Electrons at fillings 1/5, 2/5 and 4/7 of a Landau level that is 75% n = 1 and 25% n = 0, near a weaker dielectric

Spin-polarized electrons on the infinite plane are confined to a Landau level that is 75% n = 1 and 25% n = 0, with ν particles per flux quantum. Lengths are in magnetic lengths ℓ, and energies in e²/ℓ. A half-space with 0.25 times the host's permittivity begins at distance 0.4, which gives each unit charge an image 0.6. The pair potential is v(r) = 1/r + 0.6/√(r² + 0.64), with transform v̂(k) = 2π(1 + 0.6 exp(−0.8k))/k. The level's form factor is F = 1 − (3/8)x, with x = k². We bound ε, the least interaction energy per particle less the uniform mean field, in this projected model.

Bounds are rounded outwards: lower ones and their terms down, and upper ones (the trial states' energies) up. Gaps and percentages come from the printed numbers.

The guiding centres Rⱼ have a structure factor s = ⟨|Σⱼ exp(ik·Rⱼ)|²⟩/N ≥ 0, averaged over angles and without the mean density's peak. Write x = k² and [f] = ∫s f exp(−x/2) dx. A particle has on average aₘ = 2ν − 2(−1)ᵐ + [Lₘ] ≥ 0 partners of relative angular momentum m, with Laguerre's Lₘ(x). The statistics make aₘ = 0 for even m. Pairs of holes can't be negative in number either, so aₘ ≥ 8 − 4/ν for odd m. With U = (1 − (3/8)x)² v̂/(4π), ε = ε₀ + [U]/2, where ε₀ = −½∫U exp(−x/2) dx = −0.58390, rounded down. Since s ≥ 0, any W ≤ U has [W] ≤ [U]. A certificate is a W whose moment the constraints bound from below. Interval arithmetic proves each inequality for all x > 0.

Those are the pair constraints. For three-fermion operators O, ⟨O†O + OO†⟩ ≥ 0 gives matrix conditions on the same unknowns. T2 is for a pair with odd m and a hole with angular momentum j about it, up to some m + j. Its diagonal is aₘ/4 + [ψ] ≥ 1, where ψ = 2(i!/(i + l)!) xˡ Lᵢ⁽ˡ⁾(x)² exp(−x/2), i = min(m, j) and l = |m − j|. T1 is for three particles, up to some total angular momentum, and starts with 3a₁ + a₃ ≥ 16 − 16/(3ν).

ν = 1/5.
W = 0.255L₀ + 0.127L₁ + 0.097L₂ + 0.022L₃ = 0.501 − 0.387x + 0.163x²/2 − 0.022x³/6 ≤ U

x | 0.5 | 1 | 1.8 | 4 | 7.6 | 10 | 15
U | 0.6259 | 0.2480 | 0.0474 | 0.0701 | 0.6618 | 1.253 | 2.836
W | 0.3274 | 0.1918 | 0.0471 | 0.0223 | 0.6577 | 1.114 | 0.6585

So [W] = 0.406 − 1.002ν + 0.127a₁ + 0.022a₃, and ε ≥ −0.58390 + 0.10280 = −0.48110.

ν = 2/5.
W = 0.1518L₀ + (1/16)L₁ + 0.0698L₂ + 0.0126L₃ = 0.2967 − 0.2399x + 0.1076x²/2 − 0.0126x³/6 ≤ U

x | 0.5 | 1 | 2 | 2.8 | 4 | 7.2 | 10 | 15
U | 0.6259 | 0.2480 | 0.0264 | 0.0009 | 0.0701 | 0.5763 | 1.253 | 2.836
W | 0.1899 | 0.1085 | 0.0153 | 0.0007 | 0.0635 | 0.5746 | 1.178 | 1.716

So [W] = 0.08924 + 0.0247a₁ + 0.0126(3a₁ + a₃ − 8/3), and ε ≥ −0.5839 + 0.0446 = −0.5393.

ν = 4/7.
W = 0.1519L₀ + 0.0629L₁ + 0.0704L₂ + 0.0142L₃ − 0.0001L₄ = 0.2993 − 0.2459x + 0.1124x²/2 − 0.0138x³/6 − 0.0001x⁴/24 ≤ U

x | 0.5 | 1 | 2 | 2.9 | 4 | 6.4 | 10 | 15
U | 0.6259 | 0.2480 | 0.0264 | 0.0026 | 0.0701 | 0.4181 | 1.253 | 2.836
W | 0.1901 | 0.1073 | 0.0138 | 0.0024 | 0.0666 | 0.4176 | 1.119 | 1.282

So [W] ≥ 0.06310 + 0.0203(a₁ − 1) + 0.0142(3a₁ + a₃ − 20/3), and ε ≥ −0.58390 + 0.03155 = −0.55235.

Upper bounds come from Hartree–Fock states. Uniform occupation gives νε₀, and each density wave adds its direct energy less its exchange.

State | ν = 1/5 | ν = 2/5 | ν = 4/7
uniform occupation | −0.1167 | −0.233 | −0.3336
stripes | −0.3760 (period 5.2) | −0.456 (period 4.5) | −0.4940 (period 4.5)
triangular Wigner crystal | −0.4355 | −0.481 | −0.5091 (of holes)
triangular crystal of 2-particle bubbles | −0.3256 | −0.463 | −0.5004 (of holes)
triangular crystal of 3-particle bubbles | – | −0.424 | −0.4764 (of holes)

Optimized lower bounds follow, first from the pair constraints up to a given m, and last with one group of them left out.

Constraints | ν = 1/5 | ν = 2/5 | ν = 4/7 | Time
s ≥ 0 alone | −0.5839 | −0.584 | −0.5839 | –
m ≤ 1 | −0.5828 | −0.584 | −0.5839 | 0.04 s
m ≤ 3 | −0.4805 | −0.549 | −0.5601 | 0.06 s
m ≤ 5 | −0.4660 | −0.544 | −0.5557 | 0.05 s
m ≤ 7 | −0.4637 | −0.544 | −0.5556 | 0.06 s
m ≤ 11 | −0.4636 | −0.542 | −0.5546 | 0.1 s
m ≤ 15 | −0.4633 | −0.542 | −0.5546 | 0.1 s
m ≤ 19 | −0.4630 | −0.542 | −0.5546 | 0.1 s
pairs and T1 to 15 | −0.4630 | −0.537 | −0.5498 | 0.2 s
pairs and T2 to 4 | −0.4630 | −0.542 | −0.5540 | 0.1 s
pairs and T2 to 10 | −0.4623 | −0.526 | −0.5424 | 0.4 s
pairs and T1 to 15 and T2 to 16 | −0.4601 | −0.525 | −0.5412 | 1.2 s
m ≤ 19 without the statistics' zeros | −0.4633 | −0.549 | −0.5587 | –
m ≤ 19 without aₘ ≥ 0 | −0.5310 | −0.545 | −0.5546 | –
m ≤ 19 without hole pairs | – | – | −0.5554 | –

With gaps relative to the best trial state's gain over uniform occupation:
At ν = 1/5, −0.4601 ≤ ε ≤ −0.4355 (7.7%); T1 and T2 close 11% of the gap that pairs leave.
At ν = 2/5, −0.525 ≤ ε ≤ −0.481 (18%); T1 and T2 close 28% of the gap that pairs leave.
At ν = 4/7, −0.5412 ≤ ε ≤ −0.5091 (18%); T1 and T2 close 29% of the gap that pairs leave.

The first amplitudes at the relaxations' optima are uncertified, and 0 means under 0.0005.

m | 1 | 3 | 5 | 7
pseudopotential Vₘ | 0.703 | 0.473 | 0.362 | 0.304
ν = 1/5: aₘ with pair constraints | 0 | 0 | 0 | 0.83
with T1 and T2 | 0 | 0 | 0.33 | 1.16
in the best trial state | 0.01 | 0.17 | 0.71 | 1.38
ν = 2/5: aₘ with pair constraints | 0 | 2.04 | 4.32 | 0.13
with T1 and T2 | 0.13 | 2.56 | 2.18 | 1.23
in the best trial state | 0.59 | 2.01 | 2.12 | 1.28
ν = 4/7: aₘ with pair constraints | 1.00 | 3.17 | 3.74 | 1.00
with T1 and T2 | 1.24 | 2.97 | 2.71 | 2.03
in the best trial state | 1.56 | 2.66 | 2.56 | 1.95